Three strictly correlated electrons in a row of two Gaussian dots

On a continuous line, the density ρ is a sum of normalized peaks, with weights 2 for exp(−x²) and 1 for exp(−(x − 3)²). Pairs at distance d repel with w = 1/(d + 1). V is the least mean repulsion of any plan, a joint distribution of the three positions with density ρ.

Bounds on the repulsion are rounded outwards (lower ones down, upper ones up), but the terms of a sum to the nearest. Gaps come from the printed numbers.

Let N(x) be the mean number to the left of x. For falling, convex w, Seidl's plan is optimal (Colombo, De Pascale and Di Marino): draw t uniformly from (0, 1), and put the electrons where N(x) = t, t + 1 and t + 2. It keeps the count in every interval as steady as whole numbers allow. Here the electrons' territories meet at x = 0.00 and 1.60.

To bound its energy, cut t into K equal slices. Since w is convex, a pair's mean repulsion in a slice is at least w at its mean distance (Jensen), and at most the chord of w there, drawn across all distances that the positions' ranges allow (w at the least, if they are unbounded). For K = 5, with the chords from unrounded positions:
t | ranges of the positions | mean positions | repulsion ≥ | ≤
0 to 0.2 | −∞ to −0.91, 0.00 to 0.18, 1.60 to 2.41 | −1.24, 0.09, 2.07 | 0.4292 + 0.2320 + 0.3356 ≥ 0.996 | 1.156
0.2 to 0.4 | −0.91 to −0.60, 0.18 to 0.37, 2.41 to 2.82 | −0.739, 0.273, 2.624 | 0.4970 + 0.2292 + 0.2984 ≥ 1.024 | 1.037
0.4 to 0.6 | −0.60 to −0.37, 0.37 to 0.59, 2.82 to 3.18 | −0.4789, 0.4787, 3.0000 | 0.5108 + 0.2233 + 0.2840 ≥ 1.018 | 1.028
0.6 to 0.8 | −0.37 to −0.18, 0.59 to 0.90, 3.18 to 3.60 | −0.27, 0.74, 3.38 | 0.4975 + 0.2151 + 0.2747 ≥ 0.987 | 0.999
0.8 to 1 | −0.18 to 0.00, 0.90 to 1.60, 3.60 to ∞ | −0.09, 1.18, 3.99 | 0.4405 + 0.1969 + 0.2625 ≥ 0.899 | 1.008

Averaging over the slices, with the last upper bound standing for V in gap/V:
K | V ≥ | V ≤ | gap/V | time
1 | 0.980 | 2.385 | 142% | 0.01 s
2 | 0.981 | 1.275 | 30% | 0.01 s
5 | 0.9848 | 1.0456 | 6.2% | 0.02 s
20 | 0.9867 | 0.9934 | 0.68% | 0.06 s
100 | 0.98697 | 0.98766 | 0.070% | 0.3 s
500 | 0.987002 | 0.987092 | 0.0091% | 1 s

The dual certificate is the Kantorovich potential u, whose slope at x is the leftward force from the other electrons when one is at x. With u(−∞) = 0, uncertified and from unrounded positions:
x | ρ | N(x) | the others | u′ | u
−1.5 | 0.12 | 0.034 | 0.0, 1.8 | 0.210 | 0.642
−1 | 0.42 | 0.157 | 0.1, 2.3 | 0.273 | 0.763
−0.5 | 0.88 | 0.480 | 0.5, 3.0 | 0.312 | 0.911
0 | 1.1 | 1.000 | −3.1, 1.6 | 0.089 | 1.050
0.5 | 0.88 | 1.521 | −0.5, 3.0 | −0.182 | 0.983
1 | 0.43 | 1.845 | −0.1, 3.7 | −0.146 | 0.898
1.5 | 0.18 | 1.983 | 0.0, 4.5 | −0.096 | 0.839
2 | 0.23 | 2.074 | −1.3, 0.1 | −0.171 | 0.756
2.5 | 0.44 | 2.239 | −0.8, 0.2 | −0.146 | 0.677
3 | 0.56 | 2.500 | −0.5, 0.5 | −0.130 | 0.608
3.5 | 0.44 | 2.760 | −0.2, 0.8 | −0.119 | 0.546
4 | 0.21 | 2.921 | −0.1, 1.2 | −0.109 | 0.489
4.5 | 0.059 | 2.983 | 0.0, 1.5 | −0.095 | 0.437

Moving the peaks, with their shapes fixed (K = 200):
centres | V ≥ | V ≤
0, 1.5 | 1.27555 | 1.27591
0, 2.25 | 1.10731 | 1.10762
0, 4.5 | 0.84318 | 0.84349
0, 6 | 0.76253 | 0.76298